Replacing the long-range repulsion in a C₁₂H₁₀ hydrocarbon with one square and one hexagon by a short-range lower bound

The molecule is C₁₂H₁₀, with the SMILES C=CC(=C)c1cccc2c1C=C2. Its 12 carbons, numbered in that order, have one π orbital each, and the 13 bonds are 1–2–3–4, 5–6–…–12, 3–5, 5–10 and 9–12. The Hamiltonian is H = −Σ tᵢⱼhᵢⱼ + U Σ nᵢ↑nᵢ↓ + Σ Vᵢⱼ(nᵢ − 1)(nⱼ − 1), where hᵢⱼ = Σσ (c†ᵢσ cⱼσ + h.c.) hops along a bond. The hopping tᵢⱼ is 2.6 eV on 1–2 and 3–4, 2.2 eV on 2–3 and 3–5, and 2.4 eV on the other bonds, with U = 8 eV. The geometry is idealized as flat, with bonds of 1.4 Å, regular rings, radial bonds from the rings and 120° angles in the chains; 1–2–3–5 and 2–3–5–10 are trans. The last sum has each pair of atoms once. At r Å apart, Vᵢⱼ is the screened form U/(2√(1 + 0.6117r²)) rounded to 0.01 eV, which at the shortest distances gives 2.70 eV at 1.40 Å, 2.17 eV at 1.98 Å and 1.87 eV at 2.42 Å.

E₀ is the lowest energy of this finite Pariser–Parr–Pople model with 12 π electrons. How much of the repulsion can a short-range model keep, while staying below it as an operator?

Bounds are rounded outwards (lower ones down, upper ones up), and the uniform repulsion W is rounded down. Errors come from the printed numbers.

Up to one-body terms the repulsion is ½Σᵢⱼ Vᵢⱼnᵢnⱼ, with Vᵢᵢ = U. Some of its rows are:
atom 1: 8.00, 2.70, 1.87, 1.66, 1.31, 1.16, 0.89, 0.78, 0.82, 1.02, 0.88, 0.74
atom 2: 2.70, 8.00, 2.70, 1.87, 1.87, 1.66, 1.16, 0.98, 1.02, 1.31, 1.04, 0.88
atom 3: 1.87, 2.70, 8.00, 2.70, 2.70, 1.87, 1.31, 1.16, 1.31, 1.87, 1.43, 1.12
atom 4: 1.66, 1.87, 2.70, 8.00, 1.87, 1.31, 1.02, 0.98, 1.16, 1.66, 1.51, 1.11
atom 5: 1.31, 1.87, 2.70, 1.87, 8.00, 2.70, 1.87, 1.66, 1.87, 2.70, 1.71, 1.43
atom 6: 1.16, 1.66, 1.87, 1.31, 2.70, 8.00, 2.70, 1.87, 1.66, 1.87, 1.27, 1.20

Put xᵢ = nᵢ − 1, so that Σxᵢ = 0; all eigenvalues below are on such neutral vectors. If V − W is positive semidefinite on them, dropping ½x·(V − W)x can only lower the energy. This is Onsager's argument, and it leaves the repulsion W and a one-body potential. The simpler model's ground state, tried in the full H, also gives an upper bound. A uniform on-site W can be as large as V's least eigenvalue, 4.558 eV, whose charge pattern is (0.05, −0.15, 0.32, −0.10, −0.47, 0.27, −0.21, 0.24, −0.38, 0.47, −0.23, 0.21). With W = 4.55 eV, the dropped term's mean in H's numerical ground state is spread over V's eigenvectors as follows.

eigenvalue v | ⟨x²⟩ along it | ½(v − 4.55)⟨x²⟩
4.558 | 0.5929 | 0.002
4.721 | 0.5078 | 0.043
4.892 | 0.4973 | 0.085
4.992 | 0.4829 | 0.107
5.324 | 0.4569 | 0.177
5.598 | 0.4212 | 0.221
5.937 | 0.2490 | 0.173
6.352 | 0.1997 | 0.180
7.377 | 0.1596 | 0.226
8.778 | 0.1262 | 0.267
11.060 | 0.0459 | 0.149

A small semidefinite program then chooses, for each of three ranges, a W that is positive semidefinite on neutral vectors and makes that mean nearly least, and V − W ⪰ 0 is checked exactly after rounding. The longest-ranged W is not shown. The table has each entry where some W isn't 0.

atom or pair | V | W on-site | W up to one bond
1 | 8.00 | 5.79 | 6.35
2 | 8.00 | 4.23 | 5.70
3 | 8.00 | 4.33 | 5.23
4 | 8.00 | 5.39 | 5.59
5 | 8.00 | 4.19 | 5.22
6 | 8.00 | 5.11 | 5.41
7 | 8.00 | 4.15 | 5.87
8 | 8.00 | 5.34 | 5.75
9 | 8.00 | 3.81 | 5.24
10 | 8.00 | 4.59 | 5.45
11 | 8.00 | 4.64 | 5.59
12 | 8.00 | 5.30 | 5.65
1–2 | 2.70 | 0 | 0.85
2–3 | 2.70 | 0 | 0.40
3–4 | 2.70 | 0 | 0.32
3–5 | 2.70 | 0 | 0.32
5–6 | 2.70 | 0 | 0.31
5–10 | 2.70 | 0 | 0.46
6–7 | 2.70 | 0 | 0.61
7–8 | 2.70 | 0 | 0.68
8–9 | 2.70 | 0 | 0.52
9–10 | 2.70 | 0 | 0.32
9–12 | 2.70 | 0 | 0.33
10–11 | 2.70 | 0 | 0.47
11–12 | 2.70 | 0 | 0.50

Each interacting model's energy is certified by Barta's inequality in Lieb's cone of spin-reflection-positive states, in about 14 s. The best determinant found, which breaks spin symmetry with |n↑ − n↓| up to 0.66, gives −21.431 eV, which is 2.381 eV above the last row's upper bound. Errors are measured from that bound, as shares of this correlation energy.

W | largest eigenvalue of V − W | dropped term's mean in H's state | Σ⟨nᵢ↑nᵢ↓⟩ in the simpler model | E₀ ≥ | E₀ ≤ | lower bound's error
none (Hartree) | 11.06 | 10.137 | 3.00 | −37.013 | −20.623 | 554%
uniform on-site | 6.51 | 1.630 | 2.05 | −25.566 | −23.675 | 74%
on-site | 6.34 | 1.346 | 2.01 | −25.260 | −23.698 | 61%
up to one bond | 4.54 | 0.568 | 1.93 | −24.405 | −23.786 | 25%
up to two bonds | 3.62 | 0.273 | 1.90 | −24.093 | −23.805 | 12%
all of V | 0.00 | 0.000 | 1.87 | −23.813 | −23.812 | –

Cutting V off in the fluctuations x, while keeping the one-body potential, isn't safe. Taking U alone or U and the bonds' Vᵢⱼ as W leaves least eigenvalues of −3.44 and −4.05 eV in V − W, and gives energies of about −19.590 and −23.687 eV, both above E₀.